A lower bound worked in full for ClAlO with O–Al–Cl at 90°, (4e, 4o)

The model geometry is linear, with these bond lengths in Å: Al–O 1.60; Al–Cl 2.07. From there the angle O–Al–Cl is set to 90°. H is the Coulomb Hamiltonian of 4 electrons in the 4 natural orbitals of a ¹A′ CASSCF/cc-pVDZ solution, with 17 inner orbitals (14 a′, 3 a″) kept full.

Orbitals (Cs labels; main atomic weights; outer means beyond the valence shells):
1 (a″): O 2pπ
2 (a′): in-plane π(Al–O); O 2p 51%, Al 3s 26%
3 (a′): in-plane π*(Al–O); O 2p 47%, Al 3s 26%
4 (a″): partly outer

With E_pq = Σ_σ a†_pσ a_qσ, and leaving out the constant energy of the nuclei and inner orbitals, H = Σ h_pq E_pq + ½ Σ (pq|rs)(E_pq E_rs − δ_qr E_ps). The integrals below, rounded to whole millihartrees (mEh), define this finite model, whose lower bounds say nothing about the continuum. Those not related to them by permutation symmetry are zero.
h₁₁ = −2073, h₂₂ = −1702, h₃₃ = −1551, h₄₄ = −1132, h₁₄ = −404, h₂₃ = 523
(11|11) = 678, (22|22) = 425, (33|33) = 420, (44|44) = 477, (11|22) = 460, (11|33) = 442, (11|44) = 539, (22|33) = 416, (22|44) = 404, (33|44) = 393
(12|12) = 21, (13|13) = 18, (14|14) = 150, (23|23) = 179, (24|24) = 20, (34|34) = 15
(11|14) = 201, (11|23) = −209, (12|13) = −16, (12|24) = 3, (12|34) = −13, (13|24) = −11, (13|34) = 7, (14|22) = 99, (14|23) = −112, (14|33) = 102, (14|44) = 134, (22|23) = −108, (23|33) = −91, (23|44) = −131, (24|34) = 1

Enclose its lowest singlet energy E by a trial state and a certificate short enough to check.

Energy bounds are rounded outwards (lower ones down, upper ones up), and floors on eigenvalues and the certificate's constant are rounded down. Gaps come from the printed energies.

The determinant Φ with occupations |2200⟩ has E₀ = 2h₁₁ + 2h₂₂ + (11|11) + (22|22) + 4(11|22) − 2(12|12) = −4649. These orthogonal functions have its spin:
E₃₂²Φ/2, with coupling to Φ (23|23) = 179, lies −2h₂₂ + 2h₃₃ − (22|22) + (33|33) − 4(11|22) + 4(11|33) + 2(12|12) − 2(13|13) = 231 above it
E₄₁²Φ/2, with coupling to Φ (14|14) = 150, lies −2h₁₁ + 2h₄₄ − (11|11) + (44|44) − 4(11|22) + 4(22|44) + 2(12|12) − 2(24|24) = 1459 above it
E₃₂E₄₁Φ, with squared norm 4 and coupling to Φ −2(13|24) + 4(14|23) = −426
E₃₁²E₄₂²Φ/4, with coupling to Φ 0
On Φ and these, H − E₀ has the lower triangle [0; 179, 231; 150, 0, 1459; −426, −422, −422, 4548; 0, 150, 179, −426, 1722]. The coefficients 1, −0.49, −0.09, 0.04, 0.06 give E ≤ −4649 − 148.9602/1.2582 ≤ −4767.39. Full CI, which is numerically exact, gives E ≤ −4769.174, so the correlation energy E₀ − E is 120.174 mEh.

On 4 electrons, H is a sum over pairs of K = (h + h′)/3 + v, where h and h′ act on the pair's two electrons and v is their repulsion. A singlet has on average 3 singlet and 3 triplet pairs. Each costs at least K's lowest eigenvalue for its spin (the D condition). The normalized pair 11 has 2×(−2073)/3 + 678 = −704.0, and 12 has (−2073 − 1702)/3 + 460 ± 21. Here are K's blocks, as rounded lower triangles, each with a floor on its eigenvalues that was proved by exact elimination.
Singlet 11, 14, 22, 23, 33, 44: [−704.0; 93.8, −379.3; 21.0, 4.2, −709.7; −22.6, −24.0, 93.8, −489.3; 18.0, 9.9, 179.0, 117.9, −614.0; 150.0, −0.9, 20.0, 1.4, 15.0, −277.7] ≥ −847.6
Singlet 12, 13, 24, 34: [−777.3; −50.7, −748.0; −32.7, −125.0, −520.7; −123.0, −25.7, 44.3, −486.3] ≥ −871.8
Triplet 12, 13, 24, 34: [−819.3; −18.7, −784.0; 38.7, 99.0, −560.7; 101.0, 39.7, 42.3, −516.3] ≥ −875.1
Triplet 14, 23: [−679.3; −2.0, −847.3] ≥ −847.4
So E ≥ −3×871.8 − 3×875.1 = −5240.7, a gap of 392% of the correlation energy.

Holes give the Q condition. The full shell has the Fock elements F₁₁ = −2073 + 678 + 2×460 − 21 + 2×442 − 18 + 2×539 − 150 = 1298, F₂₂ = −1702 + 425 + 2×460 − 21 + 2×416 − 179 + 2×404 − 20 = 1063, F₃₃ = −1551 + 420 + 2×442 − 18 + 2×416 − 179 + 2×393 − 15 = 1159, F₄₄ = −1132 + 477 + 2×539 − 150 + 2×404 − 20 + 2×393 − 15 = 1832, F₁₄ = 323 and F₂₃ = −341, and the energy tr(h + F) = −1106. Its 4 holes have −F for h and the same repulsion, and form 3 singlet and 3 triplet pairs.
Singlet 11, 14, 22, 23, 33, 44: [−187.3; 132.0, −354.3; 21.0, 4.2, −283.7; −22.6, −24.0, 8.0, −145.7; 18.0, 9.9, 179.0, 32.1, −352.7; 150.0, 37.2, 20.0, 1.4, 15.0, −744.3] ≥ −782.8
Singlet 12, 13, 24, 34: [−306.0; −111.3, −359.0; −5.7, −125.0, −541.0; −123.0, 1.3, −16.3, −589.0] ≥ −659.7
Triplet 12, 13, 24, 34: [−348.0; −79.3, −395.0; 11.7, 99.0, −581.0; 101.0, 12.7, −18.3, −619.0] ≥ −678.0
Triplet 14, 23: [−654.3; −2.0, −503.7] ≥ −654.4
So E ≥ −1106 − 3×782.8 − 3×678.0 = −5488.4, a gap of 598%.

Subtracting squares first does better. Let γ_pq = ⟨E_pq⟩ and Γ_pq,rs = Σ_στ ⟨a†_pσ a†_qτ a_sτ a_rσ⟩ = Γ_qp,sr = Γ_rs,pq in a real state, so that ⟨H⟩ = Σ h_pq γ_pq + ½ Σ (pr|qs) Γ_pq,rs. ‖B‖² is ⟨B†B⟩ summed over any spin components, P†_pq = a†_p↑a†_q↓ + a†_q↑a†_p↓ (one term if p = q), and σ_pq = a†_p σ a_q with Pauli's matrices.
s₁ = ‖P†₂₂ + 0.9P†₂₃ + 0.48P†₃₃‖² = 2.8504 − 1.81γ₂₂ − 1.0404γ₃₃ − 2.664γ₂₃ + 0.5Γ₂₂,₂₂ + 0.81Γ₂₃,₂₃ + 0.81Γ₂₃,₃₂ + 0.1152Γ₃₃,₃₃ + 1.8Γ₂₂,₂₃ + 0.48Γ₂₂,₃₃ + 0.864Γ₂₃,₃₃
s₂ = ‖E₁₄ − 0.38E₂₃ − 0.31E₃₂ + 0.17E₄₁‖² = 0.0289γ₁₁ + 0.0961γ₂₂ + 0.1444γ₃₃ + γ₄₄ + 1.0289Γ₁₄,₄₁ + 0.2405Γ₂₃,₃₂ + 0.34Γ₁₁,₄₄ − 0.7492Γ₁₂,₄₃ − 0.8654Γ₁₃,₄₂ + 0.2356Γ₂₂,₃₃
s₃ = ‖P†₁₂ − 0.8P†₁₃ − 0.18P†₃₄‖² = 3.3448 − 1.64γ₁₁ − γ₂₂ − 0.6724γ₃₃ − 0.0324γ₄₄ − 0.288γ₁₄ + 1.6γ₂₃ + Γ₁₂,₁₂ + Γ₁₂,₂₁ + 0.64Γ₁₃,₁₃ + 0.64Γ₁₃,₃₁ + 0.0324Γ₃₄,₃₄ + 0.0324Γ₃₄,₄₃ − 1.6Γ₁₂,₁₃ − 1.6Γ₁₂,₃₁ − 0.36Γ₁₂,₃₄ − 0.36Γ₁₂,₄₃ + 0.288Γ₁₃,₃₄ + 0.288Γ₁₃,₄₃
s₄ = ‖P†₁₁ + 0.47P†₁₄ − 0.22P†₂₃‖² = 1.5386 − 1.2209γ₁₁ − 0.0484γ₂₂ − 0.0484γ₃₃ − 0.2209γ₄₄ − 0.94γ₁₄ + 0.5Γ₁₁,₁₁ + 0.2209Γ₁₄,₁₄ + 0.2209Γ₁₄,₄₁ + 0.0484Γ₂₃,₂₃ + 0.0484Γ₂₃,₃₂ + 0.94Γ₁₁,₁₄ − 0.44Γ₁₁,₂₃ − 0.2068Γ₁₄,₂₃ − 0.2068Γ₁₄,₃₂
s₅ = ‖P†₂₂ + 0.48P†₃₃ + 0.22P†₁₁‖² = 1.2788 − 0.0484γ₁₁ − γ₂₂ − 0.2304γ₃₃ + 0.0242Γ₁₁,₁₁ + 0.5Γ₂₂,₂₂ + 0.1152Γ₃₃,₃₃ + 0.22Γ₁₁,₂₂ + 0.1056Γ₁₁,₃₃ + 0.48Γ₂₂,₃₃
s₆ = ‖σ₁₄ − 0.31σ₁₁ − 0.14σ₄₁‖² = 0.3471γ₁₁ + 3γ₄₄ − 1.86γ₁₄ − 0.2883Γ₁₁,₁₁ − 2.0392Γ₁₄,₁₄ − 1.0196Γ₁₄,₄₁ + 1.5996Γ₁₁,₁₄ + 0.84Γ₁₁,₄₄
s₇ = ‖σ₂₂ + 0.81σ₃₃ − 0.51σ₁₄ + 0.44σ₁₁‖² = 0.5808γ₁₁ + 3γ₂₂ + 1.9683γ₃₃ + 0.7803γ₄₄ − 1.3464γ₁₄ − 0.5808Γ₁₁,₁₁ − 0.88Γ₁₂,₁₂ − 1.76Γ₁₂,₂₁ − 0.7128Γ₁₃,₁₃ − 1.4256Γ₁₃,₃₁ − 0.5202Γ₁₄,₁₄ − 0.2601Γ₁₄,₄₁ − 3Γ₂₂,₂₂ − 1.62Γ₂₃,₂₃ − 3.24Γ₂₃,₃₂ − 1.9683Γ₃₃,₃₃ + 1.3464Γ₁₁,₁₄ + 2.04Γ₁₂,₂₄ + 1.02Γ₁₂,₄₂ + 1.6524Γ₁₃,₃₄ + 0.8262Γ₁₃,₄₃
s₈ = ‖P†₂₃ + 0.22P†₁₁ + 0.02P†₁₄‖² = 2.0492 − 0.0488γ₁₁ − γ₂₂ − γ₃₃ − 0.0004γ₄₄ − 0.0088γ₁₄ + 0.0242Γ₁₁,₁₁ + 0.0004Γ₁₄,₁₄ + 0.0004Γ₁₄,₄₁ + Γ₂₃,₂₃ + Γ₂₃,₃₂ + 0.0088Γ₁₁,₁₄ + 0.44Γ₁₁,₂₃ + 0.04Γ₁₄,₂₃ + 0.04Γ₁₄,₃₂
s₉ = ‖σ₃₃ − 0.86σ₂₂ − 0.41σ₁₄ − 0.35σ₁₁‖² = 0.3675γ₁₁ + 2.2188γ₂₂ + 3γ₃₃ + 0.5043γ₄₄ + 0.861γ₁₄ − 0.3675Γ₁₁,₁₁ − 0.602Γ₁₂,₁₂ − 1.204Γ₁₂,₂₁ + 0.7Γ₁₃,₁₃ + 1.4Γ₁₃,₃₁ − 0.3362Γ₁₄,₁₄ − 0.1681Γ₁₄,₄₁ − 2.2188Γ₂₂,₂₂ + 1.72Γ₂₃,₂₃ + 3.44Γ₂₃,₃₂ − 3Γ₃₃,₃₃ − 0.861Γ₁₁,₁₄ − 1.4104Γ₁₂,₂₄ − 0.7052Γ₁₂,₄₂ + 1.64Γ₁₃,₃₄ + 0.82Γ₁₃,₄₃

In ⟨H⟩ − 55.2s₁ − 260s₂ − 21s₃ − 116.5s₄ − 62s₅ − 40.7s₆ − 8s₇ − 23.4s₈ − 2s₉, these coefficients change:
constant: −2.8504×55.2 − 3.3448×21 − 1.5386×116.5 − 1.2788×62 − 2.0492×23.4 ≥ −534.07
γ₁₁: −2073 − 0.0289×260 + 1.64×21 + 1.2209×116.5 + 0.0484×62 − 0.3471×40.7 − 0.5808×8 + 0.0488×23.4 − 0.3675×2 ≈ −1919.2
γ₂₂: −1702 + 1.81×55.2 − 0.0961×260 + 21 + 0.0484×116.5 + 62 − 3×8 + 23.4 − 2.2188×2 ≈ −1543.47
γ₃₃: −1551 + 1.0404×55.2 − 0.1444×260 + 0.6724×21 + 0.0484×116.5 + 0.2304×62 − 1.9683×8 + 23.4 − 3×2 ≈ −1495.42
γ₄₄: −1132 − 260 + 0.0324×21 + 0.2209×116.5 − 3×40.7 − 0.7803×8 + 0.0004×23.4 − 0.5043×2 ≈ −1494.93
γ₁₄: −808 + 0.288×21 + 0.94×116.5 + 1.86×40.7 + 1.3464×8 + 0.0088×23.4 − 0.861×2 ≈ −607.48
γ₂₃: 1046 + 2.664×55.2 − 1.6×21 ≈ 1159.45
Γ₁₁,₁₁: 339 − 0.5×116.5 − 0.0242×62 + 0.2883×40.7 + 0.5808×8 − 0.0242×23.4 + 0.3675×2 ≈ 295.8
Γ₁₂,₁₂: 460 − 21 + 0.88×8 + 0.602×2 ≈ 447.24
Γ₁₂,₂₁: 21 − 21 + 1.76×8 + 1.204×2 ≈ 16.49
Γ₁₃,₁₃: 442 − 0.64×21 + 0.7128×8 − 0.7×2 ≈ 432.86
Γ₁₃,₃₁: 18 − 0.64×21 + 1.4256×8 − 1.4×2 ≈ 13.16
Γ₁₄,₁₄: 539 − 0.2209×116.5 + 2.0392×40.7 + 0.5202×8 − 0.0004×23.4 + 0.3362×2 ≈ 601.09
Γ₁₄,₄₁: 150 − 1.0289×260 − 0.2209×116.5 + 1.0196×40.7 + 0.2601×8 − 0.0004×23.4 + 0.1681×2 ≈ −99.34
Γ₂₂,₂₂: 212.5 − 0.5×55.2 − 0.5×62 + 3×8 + 2.2188×2 ≈ 182.34
Γ₂₃,₂₃: 416 − 0.81×55.2 − 0.0484×116.5 + 1.62×8 − 23.4 − 1.72×2 ≈ 351.77
Γ₂₃,₃₂: 179 − 0.81×55.2 − 0.2405×260 − 0.0484×116.5 + 3.24×8 − 23.4 − 3.44×2 ≈ 61.76
Γ₃₃,₃₃: 210 − 0.1152×55.2 − 0.1152×62 + 1.9683×8 + 3×2 ≈ 218.24
Γ₃₄,₃₄: 393 − 0.0324×21 ≈ 392.32
Γ₃₄,₄₃: 15 − 0.0324×21 ≈ 14.32
Γ₁₁,₁₄: 402 − 0.94×116.5 − 1.5996×40.7 − 1.3464×8 − 0.0088×23.4 + 0.861×2 ≈ 218.13
Γ₁₁,₂₂: 21 − 0.22×62 = 7.36
Γ₁₁,₂₃: −32 + 0.44×116.5 − 0.44×23.4 ≈ 8.96
Γ₁₁,₃₃: 18 − 0.1056×62 ≈ 11.45
Γ₁₁,₄₄: 150 − 0.34×260 − 0.84×40.7 ≈ 27.41
Γ₁₂,₁₃: −418 + 1.6×21 = −384.4
Γ₁₂,₂₄: 6 − 2.04×8 + 1.4104×2 ≈ −7.5
Γ₁₂,₃₁: −32 + 1.6×21 = 1.6
Γ₁₂,₃₄: −22 + 0.36×21 = −14.44
Γ₁₂,₄₂: 198 − 1.02×8 + 0.7052×2 ≈ 191.25
Γ₁₂,₄₃: −224 + 0.7492×260 + 0.36×21 ≈ −21.65
Γ₁₃,₃₄: 14 − 0.288×21 − 1.6524×8 − 1.64×2 ≈ −8.55
Γ₁₃,₄₂: −224 + 0.8654×260 ≈ 1
Γ₁₃,₄₃: 204 − 0.288×21 − 0.8262×8 − 0.82×2 ≈ 189.7
Γ₁₄,₂₃: −26 + 0.2068×116.5 − 0.04×23.4 ≈ −2.84
Γ₁₄,₃₂: −22 + 0.2068×116.5 − 0.04×23.4 ≈ 1.16
Γ₂₂,₂₃: −216 − 1.8×55.2 = −315.36
Γ₂₂,₃₃: 179 − 0.48×55.2 − 0.2356×260 − 0.48×62 ≈ 61.49
Γ₂₃,₃₃: −182 − 0.864×55.2 ≈ −229.69
Sharing each, unrounded, among its equal moments gives new integrals, and a new K.
Singlet 11, 14, 22, 23, 33, 44: [−687.87; 11.06, −636.30; 7.36, 4.24, −664.31; 6.34, −0.84, 50.29, −599.43; 11.45, 9.90, 61.49, 110.87, −560.45; 27.41, 46.32, 20.00, 1.41, 15.00, −519.62] ≥ −694.07
Singlet 12, 13, 24, 34: [−690.49; 1.84, −692.18; −9.37, −12.50, −588.80; −18.04, −10.67, 63.24, −590.14] ≥ −693.90
Triplet 12, 13, 24, 34: [−723.47; 0.24, −718.51; 1.87, −13.50, −628.80; 3.60, 2.12, 61.24, −618.78] ≥ −723.61
Triplet 14, 23: [−437.62; −2.00, −722.95] ≥ −722.97
So E ≥ −534.07 − 3×694.07 − 3×723.61 = −4787.11, a gap of 15%, and with the short trial state −4787.11 ≤ E ≤ −4767.39.

What each square buys, with the weights optimized afresh each time:
square | E ≥ with those up to it | E ≥ with all but it
s₁ | −5018 | −4887.5
s₂ | −4932.2 | −4973
s₃ | −4912.3 | −4822.6
s₄ | −4874.7 | −4882.2
s₅ | −4851.6 | −4829.9
s₆ | −4847.3 | −4848.3
s₇ | −4804.3 | −4810.5
s₈ | −4788.3 | −4802.6
s₉ | −4785.1 | −4788.3

A semidefinite program over all squares of aa, a†a† and a†a (DQG) certifies −4773.14 (a gap of 3.3%, in 0.02 s). Adding T1 and T2′, the sums of two squares of cubic operators whose three-electron terms cancel, gives −4769.302 (a gap of 0.11%, in 0.06 s).